Ground-state bootstrap of a Kerr oscillator and one linear mode with one-photon driving

Bosonic modes a and b have, with no cut-off on the number of quanta,
  H = a†²a² + 2a†a − (a† + a) + b†b − (a†b + b†a) + 0.25(a†²b + b†a²).
Bound its lowest eigenvalue E₀ on both sides.

Bounds, including derived ones, are rounded outwards (lower ones down, upper ones up). Widths and growth factors come from the printed numbers.

Means are taken in a ground state, averaged over complex conjugation, so they are real. The equations of motion are
  [a, H] = 2a†a² + 0.5a†b + 2a − b − 1
  [b, H] = 0.25a² − a + b
Stationarity, ⟨[O, H]⟩ = 0, gives
  O = a: 2⟨a†a²⟩ + 0.5⟨b†a⟩ + 2⟨a⟩ − ⟨b⟩ − 1 = 0
  O = b: 0.25⟨a²⟩ − ⟨a⟩ + ⟨b⟩ = 0
  O = a²: 4⟨a†a³⟩ + ⟨a†ab⟩ + 6⟨a²⟩ − 2⟨ab⟩ − 2⟨a⟩ + 0.5⟨b⟩ = 0
  O = a†b: −2⟨a†b†a²⟩ + 0.25⟨a†a²⟩ − 0.5⟨b†ab⟩ − ⟨a†a⟩ − ⟨b†a⟩ + ⟨b†b⟩ + ⟨b⟩ = 0
  O = ab: 2⟨a†a²b⟩ + 0.25⟨a³⟩ + 0.5⟨b†²a⟩ − ⟨a²⟩ + 3⟨ab⟩ − ⟨b²⟩ − ⟨b⟩ = 0
No operator lowers the ground energy, so ⟨O†[H, O]⟩ ≥ 0:
  O = a: −2⟨a†²a²⟩ − 0.5⟨b†a²⟩ − 2⟨a†a⟩ + ⟨b†a⟩ + ⟨a⟩ ≥ 0
  O = a†: 2⟨a†²a²⟩ + 0.5⟨b†a²⟩ + 6⟨a†a⟩ − ⟨b†a⟩ − ⟨a⟩ + 2 ≥ 0
  O = b: −0.25⟨b†a²⟩ + ⟨b†a⟩ − ⟨b†b⟩ ≥ 0
  O = b†: 0.25⟨b†a²⟩ − ⟨b†a⟩ + ⟨b†b⟩ + 1 ≥ 0
  O = a†a: −⟨b†a²⟩ + ⟨b†a⟩ + ⟨a⟩ ≥ 0
  O = a†b: 2⟨a†²b†a²b⟩ − 0.25⟨a†b†a³⟩ + 0.5⟨b†²a²b⟩ + ⟨a†b†a²⟩ + 5⟨a†b†ab⟩ − ⟨b†²ab⟩ − 0.25⟨b†a²⟩ − ⟨b†ab⟩ + ⟨b†a⟩ + ⟨b†b⟩ ≥ 0

By themselves, squares O†O with O above weight 2 add nothing, since their leading terms can't cancel. They count in the rows that impose both ⟨O†O⟩ ≥ 0 and ⟨O†[H, O]⟩ ≥ 0. The weights are 1 for a and 2 for b. The table has the least and greatest ⟨H⟩ that the constraints allow, for all O up to a weight, from exactly checked semidefinite duals. The width between them is relative to 0.0505, the best upper bound's gain over the best coherent state, whose energy is about −0.6308.

constraints | free moments | lower | upper | width | seconds
squares only | 16 | −0.68209 | none | — | 0.02
both, weight 2 | 15 | −0.68209 | −0.6521 | 0.59 | 0.04
both, weight 3 | 38 | −0.681396 | −0.68088 | 0.010 | 0.4
both, weight 4 | 66 | −0.6813249290 | −0.6813249289 | 2.0×10⁻⁹ | 1

A trial state with 30 oscillator states a mode gives E₀ ≤ −0.6813249289. With constraints left out at weight 3, each bound's distance from the opposite end of the best interval, [−0.6813249290, −0.6813249289], grows by the factor in brackets:

restriction | lower | upper
O above weight 2 only annihilates | −0.68208 (×11) | −0.6751 (×14)
O above weight 2 has at most one creation operator | −0.68148 (×2.2) | −0.68081 (×1.2)
no O above weight 2 mixes modes | −0.68209 (×11) | −0.6521 (×66)
⟨O†[H, O]⟩ ≥ 0 only to weight 2, stationarity kept | −0.681397 (×1.0) | −0.68084 (×1.1)
⟨O†O⟩ only to weight 2 | −0.68209 (×11) | −0.6526 (×65)

With ⟨H⟩ at most the trial state's energy, the constraints bound other means, beside uncertified values.

mean of | certified at weight 3 | an optimum with squares only
a†a | [0.33753, 0.33759] | 0.34
b†b | [0.26825, 0.26835] | 0.27
a†²a² | [0.04450, 0.04456] | 0.043
a† + a | [1.12684, 1.12691] | 1.13
a†² + a² | [0.38148, 0.38163] | 0.38
a†b + b†a | [0.59349, 0.59366] | 0.60
a†b† + ab | [0.51202, 0.51274] | 0.51

The best coherent state, rounded to a = 0.5 and b = 0.5, gives E₀ ≤ −0.6250. The ratio ⟨a†²a²⟩/⟨a†a⟩² is in [0.3904, 0.3912], so the number distribution is narrower than Poisson's. The variance of a + a† is in [0.7866, 0.7871], below the vacuum's 1.